Three different atoms in a one-dimensional trap

Atoms A, B and C of masses 3, 2 and 3 move on a continuous line, each in a harmonic trap with ħ = ω = 1. Pairs repel by gδ(x − x′), with g(AB) = 2, g(AC) = 3 and g(BC) = 3. E is the lowest level of even parity of the internal motion, without the centre of mass's ½.

Bounds are rounded outwards (lower ones down, upper ones up). Gaps come from the printed numbers.

In mass-scaled coordinates this is a plane oscillator, where a pair of reduced mass μ makes a δ line of strength γ = g√μ: 2√(6/5) = 2.1909 for AB, 3√(3/2) = 3.6742 for AC and 3√(6/5) = 3.2863 for BC. Each ordering fills a wedge of angle φ, with cos²φ = (6/5) × (3/2)/3² = 1/5 (63.43°) for BAC, cos²φ = (6/5) × (6/5)/2² = 9/25 (53.13°) for ABC and cos²φ = (3/2) × (6/5)/3² = 1/5 (63.43°) for ACB. Free levels are 1, 3, 3, 3, 5, 5, 5, 5, …, and hard cores on all three pairs give 1 + 180°/63.43° in BAC, so 1 ≤ E ≤ 3.838.

In the free state with (0, 0) quanta along and across AB, √π V = 2.1909 + 3.6742 + 3.2863 ≈ 9.151, so first order estimates 1 + 9.151/√π = 6.163, beyond even the hard-core value.

Weinstein weakens each line by letting it act on only n Hermite modes. With G their free resolvent, each negative eigenvalue of 1/γ + G(ε) is a level lifted above ε. Take ε = 2.32 and the mode exp(−x²/2), which leaves 1.82 for the motion across. On one line G = Γ(−0.66)/2Γ(−0.16) = 0.2835. Between lines √π G = Σⱼ C(2j, j) 4⁻ʲ cos²ʲφ/(2j + 1 − ε):
AB and AC: −1/1.32 + (1/10)/0.68 + (3/200)/2.68 + (1/400)/4.68 + (7/16000)/6.68 + …, so the whole series gives G = −0.3409
AB and BC: −1/1.32 + (9/50)/0.68 + (243/5000)/2.68 + 0.0146/4.68 + 0.00459/6.68 + …, so G = −0.2656
AC and BC: −1/1.32 + (1/10)/0.68 + (3/200)/2.68 + (1/400)/4.68 + (7/16000)/6.68 + …, so G = −0.3409.
On AB, AC and BC, 1/γ + G = [[0.4564 + 0.2835, −0.3409, −0.2656], [−0.3409, 0.2722 + 0.2835, −0.3409], [−0.2656, −0.3409, 0.3043 + 0.2835]], with eigenvalues −0.015, 0.897 and 1.00. Of one free level under 2.32, none can stay, so E ≥ 2.32. At 2.37, [[0.791, −0.319, −0.238], [−0.319, 0.607, −0.319], [−0.238, −0.319, 0.639]] lifts zero of one, too few.

Rayleigh–Ritz with polynomials in each wedge's polar coordinates gives upper bounds. Gaps are relative to the shift from 1, about 1.97.
n | trial functions | lower | upper | gap | time
1 | 7 | 2.32 | 3.17 | 43% | 70 ms
2 | 19 | 2.921 | 2.971 | 2.5% | 80 ms
4 | 61 | 2.9625 | 2.9686 | 0.31% | 90 ms
8 | 127 | 2.9672 | 2.9686 | 0.071% | 0.12 s
16 | 271 | 2.96818 | 2.96855 | 0.019% | 0.29 s
32 | 433 | 2.96843 | 2.96855 | 0.0061% | 0.90 s
So 2.96843 ≤ E ≤ 2.96855. Eight modes give 2.270 without AB (whose trial ⟨V⟩ is 0.268), 2.113 without AC (whose trial ⟨V⟩ is 0.241) and 2.204 without BC (whose trial ⟨V⟩ is 0.192).

The same methods enclose the other low levels of this symmetry.
level | free | bounds (lower at n = 8) | all cores hard
second | 3 | [3.575698, 3.575702] | 1 + 180°/63.43° ≈ 3.838 in ACB
third | 3 | [3.907332, 3.907348] | 1 + 180°/53.13° ≈ 4.388 in ABC
fourth | 3 | [4.8205, 4.8254] | 3 + 180°/63.43° ≈ 5.838 in BAC
fifth | 5 | [5.533204, 5.533215] | 3 + 180°/63.43° ≈ 5.838 in ACB
sixth | 5 | [5.799289, 5.799313] | 3 + 180°/53.13° ≈ 6.388 in ABC

Scaling all couplings:
g(AB), g(AC), g(BC) | lower at n = 16 | upper
0.2, 0.3, 0.3 | 1.448566 | 1.448603
1, 1.5, 1.5 | 2.44102 | 2.44145
4, 6, 6 | 3.37466 | 3.37482
20, 30, 30 | 3.751086 | 3.751097